CH₄⁹⁺ as a regular pentagon: a lower bound from the local energy of a combination of Slater functions

An electron moves around these fixed nuclei, with positions (x, y, z) in bohr:
  1: charge 6 at (0.004, 0, 0)
  2: charge 1 at (−0.113, 0.162, 0)
  3: charge 1 at (−0.304, 0.1, 0)
  4: charge 1 at (−0.304, −0.1, 0)
  5: charge 1 at (−0.113, −0.162, 0)
E is the ground-state energy. In atomic units, without the constant repulsion between the nuclei, H = −∇²/2 + V, where V is the sum over the nuclei of −(charge)/(distance from the nucleus). Write Δ for ∇².
A variational calculation with many Gaussians gives E ≈ −32.801 (computed). The task is to prove a lower bound without a basis set.

Terms that are alike share a coefficient, and are written as sums:
  Σ is over all the nuclei
  Σ_A is over nucleus 1
  Σ_B is over nuclei 2 and 5
  Σ_C is over nuclei 3 and 4
  Σ_K is over the pairs (1, 2) and (1, 5), 0.20 apart
  Σ_L is over the pairs (2, 3) and (5, 4), 0.20 apart
  Σ_M is over the pair (3, 4), 0.20 apart
Inside a sum, a is the electron's distance from the first nucleus and b from the second. So |∇a| = 1 and Δa = 2/a, and c = ∇a·∇b is the cosine of the angle between the directions to the two nuclei. Also r² = x² + y² + z².

For a positive function P, which may have cusps but no kink across a surface, the local energy of φ = P is
  W = Hφ/φ = V − ΔP/(2P).
For any state ψ, integration by parts gives ⟨ψ|H − W|ψ⟩ = ∫|∇ψ − ψ∇φ/φ|²/2 ≥ 0, so E ≥ inf W (Barta's inequality). If P is a linear combination of fixed functions, W ≥ a given bound is one linear constraint on the coefficients for each point, so the best bound comes from linear programs, and needs no integrals. Only a few constraints are active. Adding a multiple of f to P changes W at the rate ((V − W)f − Δf/2)/P. The sum of these rates, weighted by the active constraints' Lagrange multipliers, is the rate at which the best bound starts to change, so it gives the coefficient's sign. The exception is an f that outgrows P far away, as a negative coefficient would then make P negative. Limits are for ε → 0⁺. Where W diverges, the constraint is that its leading coefficient is not negative, and the rates are those of that coefficient. The rates use the printed coefficients. Multipliers and optimized values are only computed. The multipliers add up to 1, apart from those where W diverges, and negligible ones are left out. “Proved” means that P > 0 and W ≥ the bound were verified for all configurations by interval arithmetic on boxes, with 1/r as a coordinate far away, and with each pole bounded through its coefficient. Proved bounds are rounded down, and the gaps and their percentages come from the bounds and E as printed.

Far away, W tends to −k²/2 if P falls off as exp(−kr), so the bound can only approach E if k ≤ √(−2E) ≈ 8.10. Start with equal orbitals on all the nuclei, P = Σ(exp(−7a)). At a nucleus, W has a pole with coefficient 7/P minus the charge. For one nucleus of each kind:
  nucleus 1: P ≈ 1.701, coefficient −1.885
  nucleus 2: P ≈ 1.699, coefficient 3.120
  nucleus 3: P ≈ 1.699, coefficient 3.120
A negative pole leaves W unbounded below, so this gives no bound.

Each new term comes from a scan of simple ones, with exponents and constants sized from the variational calculation. Every candidate in turn is added, with all the coefficients roughly optimized, and is set aside if that fails or makes them very large. One of the rest is picked by how close its bound comes to the computed E, with a penalty for a long formula. The other candidates shown are sampled afterwards, favouring those that gain, but leaving out any that beat it or nearly tie. Pairs of the candidates shown are tried too, though some may be skipped. A pair is kept only if it looks clearly better than those tried that include the term picked and have no tiny coefficient. The search also tries dropping a term that it added earlier. These tries are reported only when they are adopted.

Round 1. About 100 candidates are tried for a term βf, including these:
  f = Σ_A(exp(−10a)), Δf = Σ_A((100 − 20/a) exp(−10a)).
  f = Σ_M(exp(−5.6a − 1.4b) + exp(−1.4a − 5.6b)), Δf = Σ_M((−11.2/a − 2.8/b + 1.96(17 + 8c)) exp(−5.6a − 1.4b) + (−2.8/a − 11.2/b + 1.96(17 + 8c)) exp(−1.4a − 5.6b)).
  f = Σ_K(exp(−7a)/(0.5 + b)), Δf = Σ_K((−14/(a(0.5 + b)) + 49/(0.5 + b) − 2/(b(0.5 + b)²) + 14c/(0.5 + b)² + 2/(0.5 + b)³) exp(−7a)).
  f = Σ_K(ab exp(−3.5a − 3.5b)), Δf = Σ_K((2a/b + 2b/a − 7a(2 + c) − 7b(2 + c) + 2c + 24.5ab(1 + c)) exp(−3.5a − 3.5b)). It outgrows P far away, so β ≥ 0.
  f = Σ_K((a − b) exp(−7a)), Δf = Σ_K((2/a − 2/b − 28 + 14b/a + 49a − 49b + 14c) exp(−7a)).
  f = Σ_M((a² − b²) exp(−10a) + (b² − a²) exp(−10b)), Δf = Σ_M((−60a + 20b²/a + 100a² − 100b² + 40bc) exp(−10a) + (20a²/b − 60b − 100a² + 40ac + 100b²) exp(−10b)).
With all the coefficients optimized again:
  f | best β | bound
  Σ_A(exp(−10a)) | 5.7 | −46
  Σ_M(exp(−5.6a − 1.4b) + exp(−1.4a − 5.6b)) | no bound
  Σ_K(exp(−7a)/(0.5 + b)) | 2.3 | −40
  Σ_K(ab exp(−3.5a − 3.5b)) | no bound
  Σ_K((a − b) exp(−7a)) | −3.3 | −63
  Σ_M((a² − b²) exp(−10a) + (b² − a²) exp(−10b)) | no bound
Keep Σ_K(exp(−7a)/(0.5 + b)), so that P = Σ(exp(−7a)) + β Σ_K(exp(−7a)/(0.5 + b)).
With β = 2, E ≥ −40.4 is proved, which leaves a gap of 7.6 to the computed E.
At the optimum, the active constraint is:
  (1) (−0.18, 0, 0), 0.16 from nuclei 3 and 4: multiplier 1

Round 2. About 100 candidates are tried for a term γf, including these:
  f = Σ_K(exp(−3.5a − 7b)), Δf = Σ_K((−7/a − 14/b + 61.25 + 49c) exp(−3.5a − 7b)).
  f = Σ_L((a − b) exp(−7a)), Δf = Σ_L((2/a − 2/b − 28 + 14b/a + 49a − 49b + 14c) exp(−7a)).
  f = Σ_L(b exp(−7a)), Δf = Σ_L((2/b − 14b/a + 49b − 14c) exp(−7a)). It outgrows P far away, so γ ≥ 0.
  f = Σ_K(ab exp(−3.5a − 3.5b)). It outgrows P far away, so γ ≥ 0.
  f = Σ_K((a − b)² exp(−3.5a − 3.5b)), Δf = Σ_K((4(a − b)/a − 7(a − b)²/a − 4(a − b)/b − 7(a − b)²/b + 4(1 − c) + 24.5(1 + c)(a − b)²) exp(−3.5a − 3.5b)).
  f = Σ_B(a² exp(−20a)), Δf = Σ_B((6 − 120a + 400a²) exp(−20a)).
With all the coefficients optimized again:
  f | rate at (1) | best γ | bound
  Σ_K(exp(−3.5a − 7b)) | 0.26 | 1.6 | −39.9
  Σ_L((a − b) exp(−7a)) | 1.0 | 2.6 | −38.1
  Σ_L(b exp(−7a)) | −0.83 | no gain (meaning under about 1% of what is left to gain)
  Σ_K(ab exp(−3.5a − 3.5b)) | −0.083 | no gain
  Σ_K((a − b)² exp(−3.5a − 3.5b)) | −0.22 | −19 | −37.7
  Σ_B(a² exp(−20a)) | 0.017 | 120 | −38.6
Keep Σ_K((a − b)² exp(−3.5a − 3.5b)), so that P = Σ(exp(−7a)) + β Σ_K(exp(−7a)/(0.5 + b)) + γ Σ_K((a − b)² exp(−3.5a − 3.5b)).
With γ = −19 and β = 3.2, E ≥ −37.9 is proved, which leaves a gap of 5.1.
At the optimum, the active constraints are:
  (1) (−0.21, 0, 0), 0.14 from nuclei 3 and 4: multiplier 0.991
  (2) (−0.17, 0.21, 0), 0.075 from nucleus 2: multiplier 0.009
  (3) (0.004 + ε, 0, 0), on nucleus 1: the coefficient of 1/ε in W, multiplier 4.2

Round 3. About 100 candidates are tried for a term δf, including these:
  f = Σ_B(exp(−10a)), Δf = Σ_B((100 − 20/a) exp(−10a)).
  f = Σ_L(exp(−3.5a − 3.5b)/(a + b)), Δf = Σ_L((−7/(a(a + b)) − 7/(b(a + b)) + 24.5(1 + c)/(a + b) − 2/(a(a + b)²) − 2/(b(a + b)²) + 14(1 + c)/(a + b)² + 4(1 + c)/(a + b)³) exp(−3.5a − 3.5b)).
  f = Σ_M((a − b)² exp(−3.5a − 3.5b)), Δf = Σ_M((4(a − b)/a − 7(a − b)²/a − 4(a − b)/b − 7(a − b)²/b + 4(1 − c) + 24.5(1 + c)(a − b)²) exp(−3.5a − 3.5b)).
  f = Σ_K(exp(−3.5a − 3.5b)/(a + b)), Δf = Σ_K((−7/(a(a + b)) − 7/(b(a + b)) + 24.5(1 + c)/(a + b) − 2/(a(a + b)²) − 2/(b(a + b)²) + 14(1 + c)/(a + b)² + 4(1 + c)/(a + b)³) exp(−3.5a − 3.5b)).
  f = Σ_L(exp(−5a − 5b)), Δf = Σ_L((−10/a − 10/b + 50 + 50c) exp(−5a − 5b)).
With all the coefficients optimized again:
  f | best δ | bound
  Σ_B(exp(−10a)) | −0.26 | −37.4
  Σ_L(exp(−3.5a − 3.5b)/(a + b)) | no gain
  Σ_M((a − b)² exp(−3.5a − 3.5b)) | −15 | −36.4
  Σ_K(exp(−3.5a − 3.5b)/(a + b)) | −0.12 | −37.6
  Σ_L(exp(−5a − 5b)) | 1.2 | −37.1
Keep Σ_M((a − b)² exp(−3.5a − 3.5b)), so that P = Σ(exp(−7a)) + β Σ_K(exp(−7a)/(0.5 + b)) + γ Σ_K((a − b)² exp(−3.5a − 3.5b)) + δ Σ_M((a − b)² exp(−3.5a − 3.5b)).
With δ = −15, γ = −12 and β = 2.7, E ≥ −36.5 is proved, which leaves a gap of 3.7.
At the optimum, the active constraints are:
  (1) (−0.16, 0, 0.13), 0.21 from nuclei 1, 2 and 5: multiplier 0.54
  (2) (0.11, 0, 0), 0.11 from nucleus 1: multiplier 0.34
  (3) (−0.23, 0.15, 0), 0.089 from nucleus 3: multiplier 0.12

Round 4. So far k = 7. Try other values in P = Σ(exp(−ka)) + β Σ_K(exp(−ka)/(0.5 + b)) + γ Σ_K((a − b)² exp(−0.5ka − 0.5kb)) + δ Σ_M((a − b)² exp(−0.5ka − 0.5kb)), optimizing the coefficients for each:
  k = 5.8: −41.8
  k = 6.4: −38.1
  k = 7: −36.4
  k = 7.6: −37.8
  k = 8: −39.5
So k stays at 7.

Round 5. About 100 candidates are tried for a term ηf, including these:
  f = x² exp(−7√(0.03 + r²))/(0.03 + r²), Δf = (2/(0.03 + r²) − 49x²/((0.03 + r²)√(0.03 + r²)) − 14x²/(0.03 + r²)² + 49r²x²/(0.03 + r²)² + 35r²x²/((0.03 + r²)²√(0.03 + r²)) + 8r²x²/(0.03 + r²)³) exp(−7√(0.03 + r²)).
  f = Σ_B(exp(−7a)), Δf = Σ_B((49 − 14/a) exp(−7a)).
  f = Σ_C(a exp(−10a)), Δf = Σ_C((2/a − 40 + 100a) exp(−10a)).
  f = Σ_K(exp(−5a − 5b)), Δf = Σ_K((−10/a − 10/b + 50 + 50c) exp(−5a − 5b)).
  f = Σ_L((b − a) exp(−7b)), Δf = Σ_L((−2/a + 2/b − 28 + 14a/b − 49a + 49b + 14c) exp(−7b)).
  f = Σ_K(exp(−10a − 10b)), Δf = Σ_K((−20/a − 20/b + 200 + 200c) exp(−10a − 10b)).
  f = x² exp(−7√(0.1 + r²))/(0.1 + r²), Δf = (2/(0.1 + r²) − 49x²/((0.1 + r²)√(0.1 + r²)) − 14x²/(0.1 + r²)² + 49r²x²/(0.1 + r²)² + 35r²x²/((0.1 + r²)²√(0.1 + r²)) + 8r²x²/(0.1 + r²)³) exp(−7√(0.1 + r²)).
With all the coefficients optimized again:
  f | rates at (1), (2), (3) | weighted sum | best η | bound
  x² exp(−7√(0.03 + r²))/(0.03 + r²) | 0.99, 1.9, 0.64 | 1.3 | 0.48 | −36.1
  Σ_B(exp(−7a)) | −0.39, −2.3, 3.8 | −0.54 | −0.32 | −36.3
  Σ_C(a exp(−10a)) | 0.17, −0.12, 0.60 | 0.12 | 1.4 | −36.3
  Σ_K(exp(−5a − 5b)) | −0.19, −0.89, −0.25 | −0.44 | −1.1 | −36.1
  Σ_L((b − a) exp(−7b)) | 0.47, −0.11, 2.3 | 0.49 | 0.55 | −36.2
  Σ_K(exp(−10a − 10b)) | −0.73, −0.91, −0.71 | −0.79 | −2.6 | −35.2
  x² exp(−7√(0.1 + r²))/(0.1 + r²) | 0.15, 0.023, 0.21 | 0.11 | 2.6 | −36.2
Keep Σ_K(exp(−10a − 10b)), so that P = Σ(exp(−7a)) + β Σ_K(exp(−7a)/(0.5 + b)) + γ Σ_K((a − b)² exp(−3.5a − 3.5b)) + δ Σ_M((a − b)² exp(−3.5a − 3.5b)) + η Σ_K(exp(−10a − 10b)).
With η = −2.6, δ = −15, γ = −10 and β = 3.16, E ≥ −35.3 is proved, which leaves a gap of 2.5.
At the optimum, the active constraints are:
  (1) (−0.17, 0, 0.16), 0.23 from nuclei 2, 3, 4 and 5: multiplier 0.68
  (2) (−0.17, 0, 0), 0.17 from nuclei 1, 2, 3, 4 and 5: multiplier 0.14
  (3) (−0.234, 0.138, 0), 0.080 from nucleus 3: multiplier 0.14
  (4) (−0.09, 0.12, 0), 0.048 from nucleus 2: multiplier 0.04
  (5) (0.004 + ε, 0, 0), on nucleus 1: the coefficient of 1/ε in W, multiplier 3.1

Round 6. About 100 candidates are tried for a term ζf, including these:
  f = Σ_M(exp(−3.5a − 3.5b)), Δf = Σ_M((−7/a − 7/b + 24.5(1 + c)) exp(−3.5a − 3.5b)).
  f = Σ_A(a exp(−20a)), Δf = Σ_A((2/a − 80 + 400a) exp(−20a)).
  f = Σ_L((b² − a²) exp(−10b)), Δf = Σ_L((20a²/b − 60b − 100a² + 40ac + 100b²) exp(−10b)).
  f = Σ_C(exp(−20a)), Δf = Σ_C((400 − 40/a) exp(−20a)).
  f = Σ_B(exp(−20a)), Δf = Σ_B((400 − 40/a) exp(−20a)).
  f = Σ_B(exp(−10a)).
  f = Σ_K(exp(−3.5a − 3.5b)), Δf = Σ_K((−7/a − 7/b + 24.5(1 + c)) exp(−3.5a − 3.5b)).
With all the coefficients optimized again:
  f | rates at (1), (2), (3), (4), (5) | weighted sum | best ζ | bound
  Σ_M(exp(−3.5a − 3.5b)) | 0.23, 0.24, 2.9, −1.1, −0.065 | 0.35 | 0.50 | −35.13
  Σ_A(a exp(−20a)) | −0.046, −0.034, −0.037, −0.029, −0.10 | −0.35 | −3.3 | −34.73
  Σ_L((b² − a²) exp(−10b)) | 0.13, 0.21, 0.65, 0.067, −0.0032 | 0.20 | 4.1 | −34.90
  Σ_C(exp(−20a)) | −0.92, −1.8, 2.6, −0.53, −0.0019 | −0.54 | no gain
  Σ_B(exp(−20a)) | −0.87, −1.7, −1.9, 16, −0.023 | −0.53 | no gain
  Σ_B(exp(−10a)) | −1.1, −1.3, 1.4, 16, −0.17 | −0.62 | −0.11 | −35.14
  Σ_K(exp(−3.5a − 3.5b)) | 0.34, 0.18, −0.10, 5.5, −0.26 | −0.34 | −0.36 | −35.13
Keep Σ_A(a exp(−20a)), so that P = Σ(exp(−7a)) + β Σ_K(exp(−7a)/(0.5 + b)) + γ Σ_K((a − b)² exp(−3.5a − 3.5b)) + δ Σ_M((a − b)² exp(−3.5a − 3.5b)) + η Σ_K(exp(−10a − 10b)) + ζ Σ_A(a exp(−20a)).
With ζ = −3, η = −2.4, δ = −15, γ = −11.7 and β = 2.86, E ≥ −34.78 is proved, which leaves a gap of 2.0.

Round 7. About 100 candidates are tried for a term κf, including these:
  f = Σ_A(exp(−7a)/(0.2 + a)), Δf = Σ_A((−14/(a(0.2 + a)) + 49/(0.2 + a) − 2/(a(0.2 + a)²) + 14/(0.2 + a)² + 2/(0.2 + a)³) exp(−7a)).
  f = Σ_A(exp(−7a)/(0.5 + a)), Δf = Σ_A((−14/(a(0.5 + a)) + 49/(0.5 + a) − 2/(a(0.5 + a)²) + 14/(0.5 + a)² + 2/(0.5 + a)³) exp(−7a)).
  f = y² exp(−7√(0.03 + r²))/(0.03 + r²), Δf = (2/(0.03 + r²) − 49y²/((0.03 + r²)√(0.03 + r²)) − 14y²/(0.03 + r²)² + 49r²y²/(0.03 + r²)² + 35r²y²/((0.03 + r²)²√(0.03 + r²)) + 8r²y²/(0.03 + r²)³) exp(−7√(0.03 + r²)).
  f = Σ_M(exp(−3.5a − 3.5b)/(a + b)), Δf = Σ_M((−7/(a(a + b)) − 7/(b(a + b)) + 24.5(1 + c)/(a + b) − 2/(a(a + b)²) − 2/(b(a + b)²) + 14(1 + c)/(a + b)² + 4(1 + c)/(a + b)³) exp(−3.5a − 3.5b)).
With all the coefficients optimized again:
  f | best κ | bound
  Σ_A(exp(−7a)/(0.2 + a)) | 0.049 | −34.69
  Σ_A(exp(−7a)/(0.5 + a)) | 0.33 | −34.68
  y² exp(−7√(0.03 + r²))/(0.03 + r²) | −0.72 | −34.32
  Σ_M(exp(−3.5a − 3.5b)/(a + b)) | −0.073 | −34.59
Keep y² exp(−7√(0.03 + r²))/(0.03 + r²), so that P = Σ(exp(−7a)) + β Σ_K(exp(−7a)/(0.5 + b)) + γ Σ_K((a − b)² exp(−3.5a − 3.5b)) + δ Σ_M((a − b)² exp(−3.5a − 3.5b)) + η Σ_K(exp(−10a − 10b)) + ζ Σ_A(a exp(−20a)) + κy² exp(−7√(0.03 + r²))/(0.03 + r²).
With κ = −0.7, ζ = −4, η = −2.3, δ = −13, γ = −12 and β = 2.83, E ≥ −34.36 is proved, which leaves a gap of 1.6.

In all, P = Σ(exp(−7a)) + 2.83 Σ_K(exp(−7a)/(0.5 + b)) − 12 Σ_K((a − b)² exp(−3.5a − 3.5b)) − 13 Σ_M((a − b)² exp(−3.5a − 3.5b)) − 2.3 Σ_K(exp(−10a − 10b)) − 4 Σ_A(a exp(−20a)) − 0.7y² exp(−7√(0.03 + r²))/(0.03 + r²)
gives E ≥ −34.36. The gap is 4.8% of the binding energy, −E.